Three-spin clusters in a Heisenberg magnet on a strip of five triangles

Site i has spin sᵢ and spin vector Sᵢ (ħ = 1). Enclose the lowest eigenvalue E₀ of
  (a) H = S₁·S₂ + 2S₁·S₃ + 3S₂·S₃ + 2S₂·S₄ + 3S₃·S₄ + 3S₃·S₅ + 3S₄·S₅ + 2S₄·S₆ + 3S₅·S₆ + 2S₅·S₇ + S₆·S₇, with all spins 1/2
  (b) H = S₁·S₂ + S₁·S₃ + 2S₂·S₃ + S₂·S₄ + 6S₃·S₄ + S₃·S₅ + 6S₄·S₅ + S₄·S₆ + 2S₅·S₆ + S₅·S₇ + S₆·S₇, with all spins 1/2
  (c) H = 3S₁·S₂ + 2S₁·S₃ + S₂·S₃ + S₂·S₄ + S₃·S₄ + 3S₃·S₅ + S₄·S₅ + S₄·S₆ + S₅·S₆ + 2S₅·S₇ + 3S₆·S₇, with all spins 1/2

Bounds are rounded outwards (lower ones down, upper ones up). Percentages come from the rounded numbers as printed.

(a) Giving each term its own lowest eigenvalue, E₀ ≥ −75/4. On the doublets of three spins ½, the swaps 2Sᵢ·Sⱼ + ½ act as reflections in mirrors 60° apart. So a cluster with couplings u, v, w has the levels −(u + v + w)/4 ± R/2, with R² = u² + v² + w² − uv − uw − vw, and a quartet at (u + v + w)/4. Split H into these parts:
  S₁·S₂ + S₁·S₃ + S₂·S₃ has R² = 1 + 1 + 1 − 1 − 1 − 1 = 0, minimum −3/4
  S₁·S₃ + S₃·S₅ has R² = 1 + 1 − 1 = 1, minimum −1
  2S₂·S₃ + 2S₂·S₄ + 2S₃·S₄ has R² = 4 + 4 + 4 − 4 − 4 − 4 = 0, minimum −3/2
  S₃·S₄ + S₃·S₅ + S₄·S₅ has R² = 0, minimum −3/4
  S₃·S₅ + S₅·S₇ has R² = 1, minimum −1
  2S₄·S₅ + 2S₄·S₆ + 2S₅·S₆ has R² = 0, minimum −3/2
  S₅·S₆ + S₅·S₇ + S₆·S₇ has R² = 0, minimum −3/4
The shared terms add up: 1 + 1 = 2 for S₁·S₃, S₅·S₇; 1 + 2 = 3 for S₂·S₃, S₄·S₅; 1 + 1 + 1 = 3 for S₃·S₅; 2 + 1 = 3 for S₃·S₄, S₅·S₆. So E₀ ≥ −29/4 = −7.25.

For an upper bound, take 4a − 2b − c + 2d, where a = (1,3)(2,4)(5,6), b = (1,5)(2,3)(4,6), c = (1,6)(2,5)(3,4), d = (2,3)(4,6)(5,7) are products of singlets (↑↓ − ↓↑)/√2, with the free spin up. Between two of them, Sᵢ·Sⱼ is −3/4 or 3/4 times the overlap if their bonds link i to j in an odd or even number of steps, and otherwise 0. So
  ⟨a|H|a⟩ = (3/4)(−2 − 2 − 3) = −21/4
  ⟨a|b⟩ = 1/4, ⟨a|H|b⟩ = (3/16)(1 − 2 − 3 − 2 + 3 + 3 + 3 − 2 − 3) = −3/8
  ⟨a|c⟩ = −1/4, ⟨a|H|c⟩ = (−3/16)(−1 − 2 + 3 − 2 − 3 − 3 + 3 − 2 − 3) = 15/8
  ⟨a|d⟩ = −1/8, ⟨a|H|d⟩ = (−3/32)(1 − 2 − 3 − 2 + 3 + 3 + 3 − 2 − 3 − 2 + 1) = 9/32
  ⟨b|H|b⟩ = (3/4)(−3 − 2) = −15/4
  ⟨b|c⟩ = −1/4, ⟨b|H|c⟩ = (−3/16)(1 − 2 − 3 + 2 − 3 + 3 − 3 − 2 + 3) = 3/4
  ⟨b|d⟩ = −1/2, ⟨b|H|d⟩ = (−3/8)(−3 − 2 − 2) = 21/8
  ⟨c|H|c⟩ = (3/4)(−3) = −9/4
  ⟨c|d⟩ = 1/8, ⟨c|H|d⟩ = (3/32)(1 − 2 − 3 + 2 − 3 + 3 − 3 − 2 + 3 − 2 − 1) = −21/32
  ⟨d|H|d⟩ = (3/4)(−3 − 2 − 2) = −21/4
and ⟨H⟩ = [16·(−21/4) − 16·(−3/8) − 8·(15/8) + 16·(9/32) + 4·(−15/4) + 4·(3/4) − 8·(21/8) − 9/4 − 4·(−21/32) + 4·(−21/4)]/[16 − 16·(1/4) − 8·(−1/4) + 16·(−1/8) + 4 + 4·(−1/4) − 8·(−1/2) + 1 − 4·(1/8) + 4] = −1137/188 ≤ −6.0478.

Hence −7.25 ≤ E₀ ≤ −6.0478, a gap of 20% of the trial energy's depth below the spectrum's mean (at 0). Numerically (uncertified) E₀ ≈ −6.2076, so the lower bound has 87% of the slack.

(b) Term by term, E₀ ≥ −69/4. Split H into these parts:
  S₁·S₂ + S₁·S₃ + S₂·S₃ has R² = 0, minimum −3/4
  S₂·S₃ + S₂·S₄ + S₃·S₄ has R² = 0, minimum −3/4
  5S₃·S₄ + S₃·S₅ + 5S₄·S₅ has R² = 25 + 1 + 25 − 5 − 25 − 5 = 16, minimum −19/4
  S₄·S₅ + S₄·S₆ + S₅·S₆ has R² = 0, minimum −3/4
  S₅·S₆ + S₅·S₇ + S₆·S₇ has R² = 0, minimum −3/4
Here 1 + 1 = 2 for S₂·S₃, S₅·S₆; 1 + 5 = 6 for S₃·S₄; 5 + 1 = 6 for S₄·S₅. So E₀ ≥ −31/4 = −7.75.

For an upper bound, take 2a − b, where a = (1,2)(3,4)(5,6), b = (1,2)(3,6)(4,5). So
  ⟨a|H|a⟩ = (3/4)(−1 − 6 − 2) = −27/4
  ⟨a|b⟩ = −1/2, ⟨a|H|b⟩ = (−3/8)(−1 − 6 + 1 − 6 + 1 − 2) = 39/8
  ⟨b|H|b⟩ = (3/4)(−1 − 6) = −21/4
and ⟨H⟩ = [4·(−27/4) − 4·(39/8) − 21/4]/[4 − 4·(−1/2) + 1] = −207/28 ≤ −7.3928.

Hence −7.75 ≤ E₀ ≤ −7.3928, a gap of 4.8% of the trial energy's depth below the spectrum's mean (at 0). Numerically E₀ ≈ −7.5122, so the lower bound has 67% of the slack.

(c) Term by term, E₀ ≥ −57/4. Split H into these parts:
  (3/2)S₁·S₂ + (4/3)S₁·S₃ + S₂·S₃ has R² = 9/4 + 16/9 + 1 − 2 − 3/2 − 4/3 = 7/36, minimum −23/24 − √7/12
  (3/2)S₁·S₂ + S₂·S₄ has R² = 9/4 + 1 − 3/2 = 7/4, minimum −5/8 − √7/4
  (2/3)S₁·S₃ + S₃·S₅ has R² = 4/9 + 1 − 2/3 = 7/9, minimum −5/12 − √7/6
  S₃·S₄ + S₃·S₅ + S₄·S₅ has R² = 0, minimum −3/4
  S₃·S₅ + (2/3)S₅·S₇ has R² = 1 + 4/9 − 2/3 = 7/9, minimum −5/12 − √7/6
  S₄·S₆ + (3/2)S₆·S₇ has R² = 1 + 9/4 − 3/2 = 7/4, minimum −5/8 − √7/4
  S₅·S₆ + (4/3)S₅·S₇ + (3/2)S₆·S₇ has R² = 1 + 16/9 + 9/4 − 4/3 − 3/2 − 2 = 7/36, minimum −23/24 − √7/12
Here 3/2 + 3/2 = 3 for S₁·S₂, S₆·S₇; 4/3 + 2/3 = 2 for S₁·S₃; 1 + 1 + 1 = 3 for S₃·S₅; 2/3 + 4/3 = 2 for S₅·S₇. So E₀ ≥ −19/4 − √7 ≥ −7.3958.

For an upper bound, take −a + 4b, where a = (1,2)(3,5)(4,6), b = (1,2)(3,5)(6,7). So
  ⟨a|H|a⟩ = (3/4)(−3 − 3 − 1) = −21/4
  ⟨a|b⟩ = −1/2, ⟨a|H|b⟩ = (−3/8)(−3 − 3 − 1 − 3) = 15/4
  ⟨b|H|b⟩ = (3/4)(−3 − 3 − 3) = −27/4
and ⟨H⟩ = [−21/4 − 8·(15/4) + 16·(−27/4)]/[1 − 8·(−1/2) + 16] = −191/28 ≤ −6.8214.

Hence −7.3958 ≤ E₀ ≤ −6.8214, a gap of 8.4% of the trial energy's depth below the spectrum's mean (at 0). Numerically E₀ ≈ −6.9781, so the lower bound has 73% of the slack.